Building the Kantorovich potential of seven electrons on 7 sites of a honeycomb lattice

A finite lattice model has seven electrons, at most two per site. Along two unit vectors at 60°, the sites are A (1,0), B (2,0), C (2,1), D (0,2), E (1,2), F (1,3), G (2,3):

  A B
     C
  D E
     F G

The gate-screened pair energy 200(1/r − 1/√(r² + 16)) is rounded to w = 151, 70, 55, 34, 27, 18 at squared distances r² = 1, 3, 4, 7, 9, 13. A pair on one site has w = 230. The mean occupations are ρ = A 1.6, B 0.8, C 0.6, D 0.6, E 1, F 1.8, G 0.6. A plan is a mixture of configurations (lists of occupied sites) with these means, and V is the least mean repulsion of any plan. No quantum state with these occupations has less.

The pair energies are
    A   B   C   D   E   F   G
A 230 151  70  70  55  27  18
B     230 151  55  70  34  27
C         230  70 151  70  55
D             230 151  70  34
E                 230 151  70
F                     230 151
G                         230

Given any potential u on the sites, call a configuration's repulsion minus its sum of u its net energy. If c is the lowest of the 393 net energies, averaging gives V ≥ c + Σ u_i ρ_i. Start from the Fermi–Amaldi potential, 6/7 of Σ_j w_ij ρ_j, rounded: u = A 589, B 597, C 620, D 543, E 745, F 694, G 500. The lowest is AACDFFG, with c = 1625 − 589 − 589 − 620 − 543 − 694 − 694 − 500 = −2604, so V ≥ −2604 + 4412 = 1808.

If every lowest configuration has at most k electrons in a set S, but ρ(S) > k, raising u on S by δ gains δ(ρ(S) − k), until a fuller configuration ties. Each step scans many sets for an S with a large gain. It lists the configurations that are lowest, then one that ties with them soonest and its present net energy. A site written twice counts double, and is raised by 2δ.
1. S = DEF has ρ = 3.4 but gets 3 from AACDFFG. ABDEFFG has 4 there, at 1797 − 589 − 597 − 543 − 745 − 694 − 694 − 500 = −2565, so δ = 39. Now u = (589, 597, 620, 582, 784, 733, 500), c = −2721, V ≥ 1823.6.
2. S = AB has ρ = 2.4 but gets 2 from AACDFFG, ABDEFFG. AABEEFG has 3 there, at 1866 − 589 − 589 − 597 − 784 − 784 − 733 − 500 = −2710, so δ = 11. Now u = (600, 608, 620, 582, 784, 733, 500), c = −2743, V ≥ 1828.
3. S = BCEF has ρ = 4.2 but gets at most 4 from AABEEFG, AACDFFG, ABDEFFG. ABCDEFF has 5 there, at 1928 − 600 − 608 − 620 − 582 − 784 − 733 − 733 = −2732, so δ = 11. Now u = (600, 619, 631, 582, 795, 744, 500), c = −2787, V ≥ 1830.2.
4. S = AF has ρ = 3.4 but gets 3 from AABEEFG, ABCDEFF, ABDEFFG. AACDEFF has 4 there, at 1912 − 600 − 600 − 631 − 582 − 795 − 744 − 744 = −2784, so δ = 3. Now u = (603, 619, 631, 582, 795, 747, 500), c = −2796, V ≥ 1831.4.
5. S = ABF has ρ = 4.2 but gets 4 from AABEEFG, AACDEFF, ABCDEFF, ABDEFFG. ABBDEFF has 5 there, at 1920 − 603 − 619 − 619 − 582 − 795 − 747 − 747 = −2792, so δ = 4. Now u = (607, 623, 631, 582, 795, 751, 500), c = −2812, V ≥ 1832.2.
6. S = ABCFG has ρ = 5.4 but gets 5 from AABEEFG, AACDEFF, ABBDEFF, ABCDEFF, ABDEFFG. ABCDFFG has 6 there, at 1635 − 607 − 623 − 631 − 582 − 751 − 751 − 500 = −2810, so δ = 2. Now u = (609, 625, 633, 582, 795, 753, 502), c = −2822, V ≥ 1833.
7. S = ABCEFFG has ρ = 8.2 but gets 8 from AABEEFG, AACDEFF, ABBDEFF, ABCDEFF, ABCDFFG, ABDEFFG. AABEEFF has 9 there, at 2132 − 609 − 609 − 625 − 795 − 795 − 753 − 753 = −2807, so δ = 15. Now u = (624, 640, 648, 582, 810, 783, 517), c = −2942, V ≥ 1836.

The lowest configurations can now be mixed into ρ, and such a plan attains the bound:
probability | configuration | repulsion | sum of u
0.4 | ABCDFFG | 1635 | 4577
0.2 | AABEEFF | 2132 | 5074
0.2 | AABEEFG | 1866 | 4808
0.2 | AACDEFF | 1912 | 4854
Hence V = 0.4·1635 + 0.2·2132 + 0.2·1866 + 0.2·1912 = 1836, which is 737.84 below the mean field, ½Σ_ij w_ij ρ_i ρ_j = 2573.84. Relative to that 737.84, the gap was 3.8% initially, 1.1% after step 2, 0.62% after step 4 and 0.41% after step 6.